Metropolis dynamics of binary sequences without 1100

Each site of an infinite chain holds 0 or 1. There may be no string 1100. A configuration's weight has a factor 1/2 for each 1. Each site flips at the rate min(1, new weight/old weight). Bound the generator's gap Δ in equilibrium.

All bounds are rounded outwards (lower ones down, upper ones up). The percentage width comes from the printed bounds, as does the percentage after “at least”, which is rounded down.

Minus the generator is H = Σhᵢ, where hᵢ flips site i (the dot), and is a projector times the sum g of its two rates:
context | 0 → 1 | 1 → 0 | g
000·000 000·001 000·010 000·011 000·101 000·110 000·111 001·010 001·011 001·101 001·110 001·111 010·000 010·001 010·010 010·011 and 21 more | 1/2 | 1 | 3/2
Elsewhere its value is forced.
The moves connect all fillings of 5 or more sites, so only constants are invariant.

On 2 free sites (in parentheses) between fixed ones, the nonzero blocks of H are
000(00,01,10)000 (and 5 more with this spectrum): [[2,−1,−1], [−2,2,0], [−2,0,2]]/2, eigenvalues 0, 1, 2
000(00,01,10,11)010 (and 20 more with this spectrum): [[2,−1,−1,0], [−2,3,0,−1], [−2,0,3,−1], [0,−2,−2,4]]/2, eigenvalues 0, 3/2 (×2), 3
000(00,10)100 (and 17 more with this spectrum): [[1,−1], [−2,2]]/2, eigenvalues 0, 3/2
001(00,01,11)010 (and 3 more with this spectrum): [[1,−1,0], [−2,3,−1], [0,−2,2]]/2, characteristic polynomial x(4x² − 12x + 7), eigenvalues 0, (3 − √2)/2, (3 + √2)/2
011(01,10,11)101 (and 5 more with this spectrum): [[1,0,−1], [0,1,−1], [−2,−2,4]]/2, eigenvalues 0, 1/2, 5/2

On 3 free sites, the slowest blocks of H are
001(000,001,010,101)000 (and 3 more with this spectrum): [[2,−1,−1,0], [−2,3,0,−1], [−2,0,2,0], [0,−2,0,2]]/2, characteristic polynomial x(2x − 3)(2x² − 6x + 3), eigenvalues 0, (3 − √3)/2, 3/2, (3 + √3)/2
011(010,011,101,111)010 (and 3 more with this spectrum): [[1,−1,0,0], [−2,3,0,−1], [0,0,1,−1], [0,−2,−2,4]]/2, characteristic polynomial x(2x − 3)(4x² − 12x + 3), eigenvalues 0, (3 − √6)/2, 3/2, (3 + √6)/2
011(010,011,101,110,111)101 (and 5 more with this spectrum): [[2,−1,0,−1,0], [−2,3,0,0,−1], [0,0,1,0,−1], [−2,0,0,3,−1], [0,−2,−2,−2,6]]/2, characteristic polynomial x(2x − 3)(4x³ − 24x² + 37x − 11), eigenvalues 0, 0.389, 3/2, 1.91, 3.70

The transfer matrix on 000, 001, 010, 011, 100, 101, 110, 111 is [[2,1,0,0,0,0,0,0], [0,0,2,1,0,0,0,0], [0,0,0,0,2,1,0,0], [0,0,0,0,0,0,2,1], [2,1,0,0,0,0,0,0], [0,0,2,1,0,0,0,0], [0,0,0,0,0,1,0,0], [0,0,0,0,0,0,2,1]]/2. From x⁴(4x⁴ − 6x³ + 1) = 0 its top eigenvalue is 1.411, with left vector (1, 0.5000, 0.5799, 0.2900, 0.4110, 0.3183, 0.3183, 0.1591) and right (1, 0.8220, 1, 0.3197, 1, 0.8220, 0.2913, 0.3197). Unrounded, these give P(0000) = 0.244392, P(0001) = 0.100447, P(0010) = 0.122196, P(0011) = 0.019536, P(0100) = 0.141731, P(0101) = 0.058253, P(0110) = 0.020642, P(0111) = 0.011329, P(1000) = 0.100447, P(1001) = 0.041284, P(1010) = 0.077788, P(1011) = 0.012436, P(1101) = 0.031972, P(1110) = 0.011329, P(1111) = 0.006218.

Upper bounds. A test function Σₓe^(ikx)uₓ gives Δ ≤ f/S, its Dirichlet form over its variance, per site. Below, [w] is 1 where the string w occurs and 0 elsewhere. For u = [10] at k = π, f sums probability × rate × |change|² over one direction of each move that contributes: 00(1→0)0 0.1222 × 1 × 1; 010(1→0)0 0.05022 × 1 × 1; 1(1→0)1 0.01755 × 1 × 1; 01(1→0)0 0.02064 × 1 × 4. S is the Fourier sum of the covariances at all distances, and both come from unrounded values. The best few distinct bounds from each length of string, with k the best multiple of π/2 or π/3 for each u:
u | mean | covariance at distance 0, 1, … | k | S | f | Δ ≤
[0] | 0.719 | 0.202, −0.0297, 0.0285 | π | 0.291 | 0.238 | 0.818
[01] | 0.232 | 0.178, −0.0538, 0.00445 | π | 0.273 | 0.300 | 1.10
[10] | 0.232 | 0.178, −0.0538, 0.0240 | π | 0.3465 | 0.2725 | 0.787
[010] | 0.200 | 0.160, −0.0400, 0.0102 | π | 0.26397 | 0.24815 | 0.941
[100] | 0.142 | 0.122, −0.0201, −0.0201 | π | 0.110 | 0.130 | 1.19
[0100] | 0.142 | 0.122, −0.0201, −0.0201, 0.00514 | π | 0.110 | 0.130 | 1.19
Optimizing u on 4, 5, 6, 7, 9 sites (7, 13, 24, 44, 149 parameters, 0.1 s) gives Δ ≤ 0.662, 0.659, 0.656, 0.654, 0.654 at k = π.

Lower bounds. Let εₘ be the least nonzero level of m consecutive terms with the worst fixed boundary. Terms more than 3 apart commute, so their products are ≥ 0, and ‖h‖ ≤ 3/2. Squaring the block and adding its translates, as Knabe did, then gives Δ ≥ (mεₘ − 3² × 3/2)/(m − 3), which no length below makes positive. More flexibly, a semidefinite program makes Σᵢⱼhᵢhⱼ/(m − |i − j|) − γΣhᵢ/m + Y⊗1 − 1⊗Y ≥ 0 on the block, where Y acts on the excited states of m − 1 terms, within each class of strings that they connect. Over all translates Y cancels and only distant products are missing, so H² ≥ γH and Δ ≥ γ.
m | largest matrix | εₘ ≥ | that boundary | unknowns in Y | γ | seconds
4 | 15 | 0.1154 | 011…010 | 785 | 0.396 | 0.3
5 | 28 | 0.0738 | 011…000 | 2926 | 0.580 | 5
6 | 52 | 0.0891 | 011…000 | – | not run | 0.02
7 | 96 | 0.0952 | 011…000 | – | not run | 0.07
8 | 177 | 0.1012 | 011…000 | – | not run | 0.3

What mattered at m = 4. Each version of that inequality is limited by a worst block state (uncertified), whose products at distance 0, 1, … add up to about the best γ, in units of its energy. With Y = 0 it has 50, ≈0, ≈0, 50% of its energy on successive terms (averaged over degenerate states), whereas Y forces equal shares.
version | % of its energy in the leading contexts | products by distance | γ
Y = 0 | 010·000: 25, 010·001: 25, 011·101: 25, 111·101: 25 | 1.500, ≈0, ≈0, −2.828 | none
full | 101·010: 23, 100·000: 16, 010·000: 10, 101·101: 7, the rest: 44 | 1.500, −0.430, −0.500, −0.174 | 0.396

So 0.580 ≤ Δ ≤ 0.654, a width of 11% of the upper bound. The level ε₈ ≤ 0.1013, with 27, 38, 19, 6, 9, 1, <1, <1% of its energy on successive terms (averaged over its degenerate states), lies at least 82% below Δ: the ends put it inside the bulk gap.